The one-dimensional soft-Coulomb model of H₅⁺

Four electrons on a continuous line repel by w(r) = 1/√(r² + 1), in atomic units. Fixed nuclei of charges 1, 1, 1, 1 and 1 at x = −4.25, −1.25, 1.25, 2.75 and 4.25 attract each with v(x) = −1/√((x + 4.25)² + 1) − 1/√((x + 1.25)² + 1) − 1/√((x − 1.25)² + 1) − 1/√((x − 2.75)² + 1) − 1/√((x − 4.25)² + 1). E is the lowest singlet, and E′ the second singlet. Nuclear repulsion is not included.

Bounds, including those on v, orbital energies and Onsager's cost, are rounded outwards (lower ones down, upper ones up). Gaps and the percentage recovered come from the printed numbers.

Cutting the line at ±15 with Neumann conditions can only lower E, and v ≥ −0.360 outside. With one, two, three or four electrons out there, their repulsion dropped and the rest bounded as below, the energy is at least −5.224 − 0.360 = −5.584, −3.982 − 2 × 0.360 = −4.702, −2.284 − 3 × 0.360 = −3.364 or −4 × 0.360 = −1.440. So a lower bound for |x| < 15 holds on the whole line, up to −5.584.

At the nuclei, v(−4.25) = −1 − 1/√10 − 1/√31.25 − 1/√50 − 1/√73.25 = −1.753, v(−1.25) = −1/√10 − 1 − 1/√7.25 − 1/√17 − 1/√31.25 = −2.109, v(1.25) = −1/√31.25 − 1/√7.25 − 1 − 1/√3.25 − 1/√10 = −2.421, v(2.75) = −1/√50 − 1/√17 − 1/√3.25 − 1 − 1/√3.25 = −2.493 and v(4.25) = −1/√73.25 − 1/√31.25 − 1/√10 − 1/√3.25 − 1 = −2.167. Inside the cuts, orbitals 1 to 5 have energies of at least −2.284, −1.931, −1.687, −1.444, −1.212. Dropping w gives E ≥ −2 × 2.284 − 2 × 1.931 = −8.430.

Onsager: w is positive definite, so the four electrons with countercharges 0.7, 0.9, 0.7, 0.8 and 0.7 at −4.25, −1.25, 1.25, 2.75 and 4.25 have energy ≥ 0, self-terms included. In place of their repulsion, v becomes −0.3/√((x + 4.25)² + 1) − 0.1/√((x + 1.25)² + 1) − 0.3/√((x − 1.25)² + 1) − 0.2/√((x − 2.75)² + 1) − 0.3/√((x − 4.25)² + 1), at a cost of ½(4 + 0.7² + 0.9² + 0.7² + 0.8² + 0.7²)w(0) + 1.12w(1.5) + 0.63w(2.5) + 1.12w(3) + 0.72w(4) + 1.12w(5.5) + 0.56w(7) + 0.49w(8.5) ≤ 5.181. The new levels inside the cuts give E ≥ −2 × 0.507 − 2 × 0.352 − 5.181 = −6.899, recovering 64% of w's effect (about 2.38).

A preliminary trial state gives E ≤ −6.04. Bazley's inequality w ≥ P[P(w + c)⁻¹P]⁻¹P − c holds for any projection P and shift c > 0. If P keeps the orbital products with energy under the cutoff −6.04 + 6c, all others stay at or above −6.04, and a finite matrix gives the bound. Projected singly, the pairs in the orbitals (1,1,2,2), even or odd under exchange, would trade means for harmonic means:
pair | number | ⟨w⟩ | 1/⟨1/(w + 0.02)⟩ − 0.02
(1,1) even | 1 | 0.670 | 0.577
(1,2) odd | 3 | 0.476 − 0.106 ≈ 0.370 | 0.320
(1,2) even | 1 | 0.476 + 0.106 ≈ 0.582 | 0.459
(2,2) even | 1 | 0.503 | 0.359
First order is about −8.430 + 0.670 + 3 × 0.370 + 0.582 + 0.503 ≈ −5.565. The cutoff −5.92 keeps 172 singlets and gives −6.061. The best trial state's main configurations in the first eight orbitals have these uncertified weights.
orbitals | energy | in that matrix's lowest state | in the best trial state
(1,1,2,4) | −2 × 2.284 − 1.931 − 1.444 = −7.943 | 0.3433 | 0.3406
(1,1,2,3) | −2 × 2.284 − 1.931 − 1.687 = −8.186 | 0.2317 | 0.2303
(1,1,2,2) | −2 × 2.284 − 2 × 1.931 = −8.430 | 0.2255 | 0.2207
(1,2,2,3) | −2.284 − 2 × 1.931 − 1.687 = −7.833 | 0.0458 | 0.0447
(1,2,3,3) | −2.284 − 1.931 − 2 × 1.687 = −7.589 | 0.0248 | 0.0262
(1,1,2,5) | −2 × 2.284 − 1.931 − 1.212 = −7.711 | 0.0256 | 0.0252
(1,2,3,4) | −2.284 − 1.931 − 1.687 − 1.444 = −7.346 | 0.0214 | 0.0223
all others | – | 0.0819 | 0.0900

Rayleigh–Ritz with walls at ±15 gives upper bounds, and gaps are relative to w's effect, 2.38.
c | cutoff | Neumann states | lower | upper | gap | time
0.02 | −5.92 | 172 | −6.061 | −6.048 | 0.55% | 0.12 s
0.15 | −5.14 | 494 | −6.0546 | −6.0501 | 0.19% | 0.29 s
0.3 | −4.24 | 1349 | −6.0526 | −6.0507 | 0.080% | 1.4 s
At the fixed cutoff −5.14, c = 0.0075 gives −6.0562, c = 0.075 gives −6.0553, c = 0.15 gives −6.0546 and c = 0.165 gives only the omitted states' −5.14 − 6 × 0.165 = −6.13. Altogether −6.0526 ≤ E ≤ −6.0507.

The same method encloses the other state.
state | bound without w (inside the cuts) | main orbitals and weight | lower | upper | minus E
second singlet | −8.186 | (1,1,3,3), 36% | −5.8352 | −5.8313 | [0.2155, 0.2213]

Moving the five nuclei gives:
spacings | nuclear repulsion | that plus E | E′ − E
2, 1.5, 0.5, 0.5 | 5.0507 | [−2.6307, −2.6266] | [0.3783, 0.3892]
2.5, 2, 1, 1 | 3.7867 | [−2.9990, −2.9941] | [0.2915, 0.3017]
3, 2.5, 1.5, 1.5 | 2.97182 | [−3.0808, −3.0788] | [0.2155, 0.2213]
3.5, 3, 2, 2 | 2.4292 | [−3.0533, −3.0492] | [0.1355, 0.1449]
4.5, 4, 3, 3 | 1.7695 | [−2.9226, −2.9205] | [0.0381, 0.0434]
So along this path the total has a local minimum between (2.5, 2, 1, 1) and (3.5, 3, 2, 2).